The saturation field of a Heisenberg magnet on the infinite Lieb lattice

Site i has spin sᵢ and spin vector Sᵢ (ħ = 1), for which its name also stands. Letters name the sites of a cell, subscripts give the cell's coordinates, and H is the sum of h over all translations. When −BΣᵢ Sᵢᶻ is added, the fully polarized state is a ground state exactly when B ≥ B*. Enclose B* for
  (a) h = a₀₀·b₀₀ + a₀₀·c₀₀ + 2a₁₀·b₀₀ + 2a₀₁·c₀₀, with spin 1/2 on site a; 1 on sites b and c
  (b) h = a₀₀·b₀₀ + a₀₀·c₀₀ + a₁₀·b₀₀ + a₀₁·c₀₀, with all spins 1/2
  (c) h = a₀₀·b₀₀ + a₀₀·c₀₀ + a₁₀·b₀₀ + a₀₁·c₀₀, with all spins 3/2
  (d) h = a₀₀·b₀₀ + a₀₀·c₀₀ + 3a₁₀·b₀₀ + 3a₀₁·c₀₀, with all spins 1/2

(a) Put nᵢ = sᵢ − Sᵢᶻ ≥ 0 and let J be the couplings. Counted from the polarized state, the energy is Σ Jnᵢnⱼ + Σ (B − Σⱼ Jsⱼ)nᵢ plus the transverse exchange. With |A|² = A†A, that exchange is the cross part of W/2, where
  W = (1/2)|a₀₀⁺ + 2b₀₀⁺|² + (1/2)|a₀₀⁺ + 2c₀₀⁺|² + |2b₀₀⁺ + a₁₀⁺|² + |2c₀₀⁺ + a₀₁⁺|² + translates.
The rest of W is Σ κᵢSᵢ⁻Sᵢ⁺, and Sᵢ⁻Sᵢ⁺ = nᵢ(2sᵢ + 1 − nᵢ) ≤ 2sᵢnᵢ. Both W and Σ Jnᵢnⱼ are nonnegative and can be dropped. So no number of flips lowers the energy once B ≥ Σⱼ Jsⱼ + κᵢsᵢ at every site:
site | Σⱼ Jsⱼ | κᵢ | field
a | 6 | 1/2 + 1/2 + 1 + 1 = 3 | 15/2
b | 3/2 | 2 + 4 = 6 | 15/2
c | 3/2 | 2 + 4 = 6 | 15/2
So B* ≤ 15/2.

One magnon, made by Σ uᵢSᵢ⁻, lowers the energy if B < Σ Jsᵢsⱼ(uᵢ − uⱼ)²/Σ sᵢuᵢ². With u = (4, −1, −1) in every cell,
  B* ≥ [3·5²]/[(1/2)·4² + 2·1²] = 15/2 = 7.5. The bounds meet, so B* = 15/2 = 7.5.

(b) Now
  W = (1/2)|a₀₀⁺ + 2b₀₀⁺|² + (1/2)|a₀₀⁺ + 2c₀₀⁺|² + (1/2)|2b₀₀⁺ + a₁₀⁺|² + (1/2)|2c₀₀⁺ + a₀₁⁺|² + translates.
It is enough that B reach these fields:
site | Σⱼ Jsⱼ | κᵢ | field
a | 2 | 1/2 + 1/2 + 1/2 + 1/2 = 2 | 3
b | 1 | 2 + 2 = 4 | 3
c | 1 | 2 + 2 = 4 | 3
So B* ≤ 3.

With u = (2, −1, −1) in every cell,
  B* ≥ [3²]/[(1/2)·2² + 1²] = 3. The bounds meet, so B* = 3.

(c) Now
  W = (1/2)|a₀₀⁺ + 2b₀₀⁺|² + (1/2)|a₀₀⁺ + 2c₀₀⁺|² + (1/2)|2b₀₀⁺ + a₁₀⁺|² + (1/2)|2c₀₀⁺ + a₀₁⁺|² + translates.
It is enough that B reach these fields:
site | Σⱼ Jsⱼ | κᵢ | field
a | 6 | 1/2 + 1/2 + 1/2 + 1/2 = 2 | 9
b | 3 | 2 + 2 = 4 | 9
c | 3 | 2 + 2 = 4 | 9
So B* ≤ 9.

With u = (2, −1, −1) in every cell,
  B* ≥ [9·3²]/[(3/2)·2² + 3·1²] = 9. The bounds meet, so B* = 9.

(d) Now
  W = (1/2)|a₀₀⁺ + 2b₀₀⁺|² + (1/2)|a₀₀⁺ + 2c₀₀⁺|² + (3/2)|2b₀₀⁺ + a₁₀⁺|² + (3/2)|2c₀₀⁺ + a₀₁⁺|² + translates.
It is enough that B reach these fields:
site | Σⱼ Jsⱼ | κᵢ | field
a | 4 | 1/2 + 1/2 + 3/2 + 3/2 = 4 | 6
b | 2 | 2 + 6 = 8 | 6
c | 2 | 2 + 6 = 8 | 6
So B* ≤ 6.

With u = (2, −1, −1) in every cell,
  B* ≥ [2·3²]/[(1/2)·2² + 1²] = 6. The bounds meet, so B* = 6.